Nine impenetrable particles of unequal masses

Point particles of masses 4, 2, 3, 3, 2, 2, 4, 4 and 4 keep that order in a hard box of length 1. H = −Σ(1/mᵢ)∂ᵢ², and ψ vanishes at every contact, so this is a billiard in a 9-simplex. Bound its ground energy E, in units of π².

Bounds are rounded outwards (lower ones down, upper ones up). Percentages come from the printed bounds.

Equal masses m are free fermions with E = 285/m, and adding mass lowers E, so 285/4 ≤ E ≤ 285/2.

Let s₀, …, s₉ be the gaps. Their product φ is positive, and its local energy Hφ/φ, whose minimum is a lower bound (Barta), is 1/(2s₀s₁) + 1/(s₁s₂) + 2/(3s₂s₃) + 2/(3s₃s₄) + 1/(s₄s₅) + 1/(s₅s₆) + 1/(2s₆s₇) + 1/(2s₇s₈) + 1/(2s₈s₉). Apply AM–GM with the weights (7, 8, 6, 6, 8, 8, 6, 6, 8)/63. The resulting monomial is least at s = (7, 15, 14, 12, 14, 16, 14, 12, 14, 8)/126, so π²E ≥ 8×63³/(7⁷·8⁸·12²⁴·14⁵⁶·15¹⁵·16⁴⁰·18¹²·24¹²·28⁷·32⁸)^(1/63), or E ≥ 58.86.

Dropping the kinetic energy of every (k + 1)-th particle turns it into a wall that may stand anywhere. A block between walls costs e/length², and by Hölder the blocks together cost at least (Σ∛e)³. Unequal blocks are triangles and tetrahedra, certified by finite elements. Their e and all cube roots are rounded down.

k | frozen particles | blocks' masses and e | cost
1 | 1, 3, 5, 7, 9 | (2) 1/2; (3) 1/3; (2) 1/2; (4) 1/4 | (0.793 + 0.693 + 0.793 + 0.629)³ ≥ 24.59
1 | 2, 4, 6, 8 | (4) 1/4; (3) 1/3; (2) 1/2; (4) 1/4; (4) 1/4 | (0.629 + 0.693 + 0.793 + 0.629 + 0.629)³ ≥ 38.37
2 | 1, 4, 7 | (2, 3) 2.062; (2, 2) 5/2; (4, 4) 5/4 | (1.272 + 1.357 + 1.077)³ ≥ 50.89
2 | 2, 5, 8 | (4) 1/4; (3, 3) 5/3; (2, 4) 1.821; (4) 1/4 | (0.629 + 1.185 + 1.221 + 0.629)³ ≥ 49.18
2 | 3, 6, 9 | (4, 2) 1.821; (3, 2) 2.062; (4, 4) 5/4 | (1.221 + 1.272 + 1.077)³ ≥ 45.49
3 | 1, 5, 9 | (2, 3, 3) 5.427; (2, 4, 4) 4.581 | (1.757 + 1.660)³ ≥ 39.89
3 | 2, 6 | (4) 1/4; (3, 3, 2) 5.427; (4, 4, 4) 7/2 | (0.629 + 1.757 + 1.518)³ ≥ 59.50
3 | 3, 7 | (4, 2) 1.821; (3, 2, 2) 6.125; (4, 4) 5/4 | (1.221 + 1.829 + 1.077)³ ≥ 70.29
3 | 4, 8 | (4, 2, 3) 4.873; (2, 2, 4) 5.629; (4) 1/4 | (1.695 + 1.778 + 0.629)³ ≥ 69.02

Each particle moves in k of its k + 1 rows, so E ≥ 24.59 + 38.37 ≥ 62.96, E ≥ (50.89 + 49.18 + 45.49)/2 ≥ 72.78 and E ≥ (39.89 + 59.50 + 70.29 + 69.02)/3 ≥ 79.56. From above, try Πsᵃ, with a power a for each gap.

gap | adjacent Σ1/m | a | Σ(1/m)/(2a − 1) | mean s
s₀ | 1/4 | 1 | 1/4 | 3/37.5 = 0.080
s₁ | 1/4 + 1/2 = 3/4 | 3/2 | 3/8 | 4/37.5 = 0.107
s₂ | 1/2 + 1/3 = 5/6 | 3/2 | 5/12 | 4/37.5 = 0.107
s₃ | 1/3 + 1/3 = 2/3 | 3/2 | 1/3 | 4/37.5 = 0.107
s₄ | 1/3 + 1/2 = 5/6 | 3/2 | 5/12 | 4/37.5 = 0.107
s₅ | 1/2 + 1/2 = 1 | 7/4 | 2/5 | 4.5/37.5 = 0.120
s₆ | 1/2 + 1/4 = 3/4 | 3/2 | 3/8 | 4/37.5 = 0.107
s₇ | 1/4 + 1/4 = 1/2 | 5/4 | 1/3 | 3.5/37.5 = 0.093
s₈ | 1/4 + 1/4 = 1/2 | 5/4 | 1/3 | 3.5/37.5 = 0.093
s₉ | 1/4 | 1 | 1/4 | 3/37.5 = 0.080

With Σ(2a + 1) = 37.5 and the fourth column's sum, Dirichlet's integral gives π²E ≤ 36.5×35.5×(209/60)/4. A polynomial factor improves on it:

degree | terms | E ≤ | excess over 79.56 | time
0 | 1 | 114.4 | 44% | 5 ms
1 | 10 | 114.1 | 43% | 6 ms
2 | 55 | 105.0 | 32% | 10 ms
3 | 220 | 102.9 | 29% | 90 ms

So 79.56 ≤ E ≤ 102.9, where the lower bound is that of k = 3. The last trial state has the mean gaps (0.075, 0.107, 0.111, 0.105, 0.112, 0.120, 0.108, 0.094, 0.093, 0.075).